Spin conditions in density-matrix bounds: silylethylene (H₃SiCHCH₂) with its H1–C1–C2–Si dihedral at 100°, (4e, 4o)

The model geometry is Cs, with these bond lengths in Å: C1–C2 1.32; Si–C2 1.88; C1–H1 1.08; C1–H2 1.08; C2–H3 1.08; Si–H4 1.46; Si–H5, Si–H6 1.47. Angles: C1–C2–Si 125°, H3–C2–Si 117°, H4–Si–C2 110°, H5–Si–C2 109°, H1–C1–C2 123°, H2–C1–C2 122°. Dihedrals: H5–Si–C2–C1 121°, C1–C2–Si–H4 0°, H1–C1–C2–Si 180°, H2–C1–C2–Si 0°, H3–C2–Si–H4 180°. From there the two halves turn rigidly about C1–C2, until the dihedral H1–C1–C2–Si is 100°. H is the Coulomb Hamiltonian of 4 electrons in the 4 natural orbitals of a CASSCF/6-31G solution, averaged equally over triplet and singlet, with 14 inner orbitals kept full. This finite model is defined by its integrals in double precision, and its lower bounds say nothing about the continuum.

Orbitals (main atomic weights):
1: σ(C1–C2); C2 2p 36%, C1 2p 35%
2: nonbonding; C2 2p 46%, C1 2p 44%
3: nonbonding; C1 2p 47%, C2 2p 43%
4: σ*(C1–C2); C2 2p 25%, C1 2s 25%, C1 2p 24%

The determinant Φ with occupations |2110⟩ and unpaired spins up lies at −367.9449 hartree. E is H's lowest triplet eigenvalue, in millihartree (mEh) from there, and −E will be called the correlation energy. How much does each way of imposing the spin tighten the lower bound, and can the bounds order the triplet and the singlet of this H?

Energy bounds are rounded outwards (lower ones down, upper ones up). The gaps and percentages that follow come from the printed numbers, and are rounded up where marked ≤.

⟨H⟩ is linear in the one- and two-electron density matrices (the moments), so its minimum under conditions that every state obeys is a lower bound, here certified in interval arithmetic. The minimizing moments are called the optimum. With annihilators a, occupations n = a†a and their total N, ⟨B†B⟩ ≥ 0 for any linear combination B of monomials aa (D), a†a† (Q) or a†a (G). For aaa (T1) or a†aa (T2), the three-electron terms cancel in ⟨B†B + BB†⟩ ≥ 0. T2′ is ⟨B†B + CC†⟩ ≥ 0, where C is of type a†aa and B adds single annihilators to it.

Full CI (15 triplet functions) gives a state Ψ with the leading weights |2110⟩ 0.9945, |0112⟩ 0.0038, |1201⟩ 0.0009, |1021⟩ 0.0006 and occupations 1.991, 1.000, 1.000, 0.009. Ψ proves E ≤ −11.130 and is numerically exact, so a lower bound's gap to that is its own slack. The lowest singlet (led by |2200⟩ 0.729, |2020⟩ 0.263) is at most −22.324 and the lowest quintet (led by |1111⟩ 1.00) is at most 990.6.

With only ⟨X(N − 4)⟩ = 0, for X = 1 or a†a, every spin is admitted, so the singlet caps the bound at −22.324. ⟨X(S_z − 1)⟩ = 0 admits every S ≥ 1. ⟨S²⟩ = 2 on spin-averaged moments admits mixtures, such as 2/3 singlet and 1/3 quintet (2/3×0 + 1/3×6 = 2). Those trial states give 2/3×(−22.324) + 1/3×990.6 ≈ 315.3, which is above E, so this mixture does no harm. One can also fix ⟨S²⟩ together with any S_z of the triplet. In the top component, S_z = 1, which is Ψ's and has 3 ↑ and 1 ↓ electrons, ⟨S₋S₊⟩ = 2 − 1×2 = 0, so ⟨XS₊⟩ = 0 as well.

Lower bounds on E, with gaps over the correlation energy:
imposed | moments | DQG | DQG+T1 | DQG+T1+T2′ | seconds | ⟨S²⟩ at DQG
no spin | 86 | −25.63 (130%) | −22.38 (101%) | −22.33 (101%) | 0.02/0.02/0.08 | 0.10
S², averaged | 86 | −12.787 (15%) | −11.239 (0.98%) | −11.133 (0.027%) | 0.02/0.03/0.08 | 2.00
S_z = 1 alone | 198 | −11.131 (≤ 0.0090%) | −11.131 (≤ 0.0090%) | −11.131 (≤ 0.0090%) | 0.04/0.05/0.2 | 2.00
S², S_z = 0 | 198 | −11.896 (6.9%) | −11.142 (0.11%) | −11.132 (≤ 0.018%) | 0.05/0.06/0.3 | 2.00
S², S_z = 1, S₊ | 198 | −11.131 (≤ 0.0090%) | −11.131 (≤ 0.0090%) | −11.131 (≤ 0.0090%) | 0.04/0.05/0.2 | 2.00

The top component closes 99.9% of the averaged DQG gap. In a true triplet, the projection theorem gives that component's n↑, n↓ = n/2 ± 1/2 ⟨s·S⟩ for an orbital with occupation n and spin s. At the DQG optima (uncertified):
orbital | n↑, n↓ in Ψ | top component | averaged n | averaged ⟨s·S⟩ | implied n↑, n↓
1 | 0.996, 0.995 | 0.996, 0.995 | 1.989 | 0.004 | 0.997, 0.993
2 | 0.999, 0.001 | 0.999, 0.001 | 1.007 | 0.996 | 1.002, 0.006
3 | 0.999, 0.001 | 0.999, 0.001 | 0.993 | 0.996 | 0.995, −0.002
4 | 0.005, 0.004 | 0.005, 0.004 | 0.011 | 0.004 | 0.008, 0.004
No triplet has n₂↑ = 1.002 or n₃↓ = −0.002.

With averaged moments, the DQG optimum violates T1, for example on orbitals 1 [σ(C1–C2)], 3 [nonbonding] and 4 [σ*(C1–C2)]. For B = a₄↑a₃↓a₁↑ (braces are anticommutators), {B†, B} = n₁↑n₃↓n₄↑ + (1−n₁↑)(1−n₃↓)(1−n₄↑) = 1 − n₁↑ − n₃↓ − n₄↑ + n₁↑n₃↓ + n₁↑n₄↑ + n₃↓n₄↑ has the mean 0.0005 in the averaged Ψ, but −0.0012 in that optimum.

With averaged moments, the DQG optimum violates T2, for example on orbitals 2 [nonbonding] and 4 [σ*(C1–C2)]. For B = a†₄↓a₄↑a₂↓, {B†, B} = n₂↓n₄↑(1−n₄↓) + (1−n₂↓)(1−n₄↑)n₄↓ = n₄↓ + n₂↓n₄↑ − n₂↓n₄↓ − n₄↑n₄↓ has the mean 0.0008 in the averaged Ψ, but −0.0013 in that optimum.

The singlet is bounded with averaged moments and ⟨S²⟩ = 0. With the top component's bounds and the two trial energies, that encloses its height above the triplet.
conditions | singlet ≥ | at least | at most
DQG | −23.997 | −23.997 − (−11.130) = −12.867 | −22.324 − (−11.131) = −11.193
DQG+T1 | −22.372 | −22.372 − (−11.130) = −11.242 | −22.324 − (−11.131) = −11.193
DQG+T1+T2′ | −22.326 | −22.326 − (−11.130) = −11.196 | −22.324 − (−11.131) = −11.193
DQG proves that the singlet is the lower of the two in these orbitals, and the last rung pins the splitting to a width of 0.003, or 0.027% of the trial energies' difference.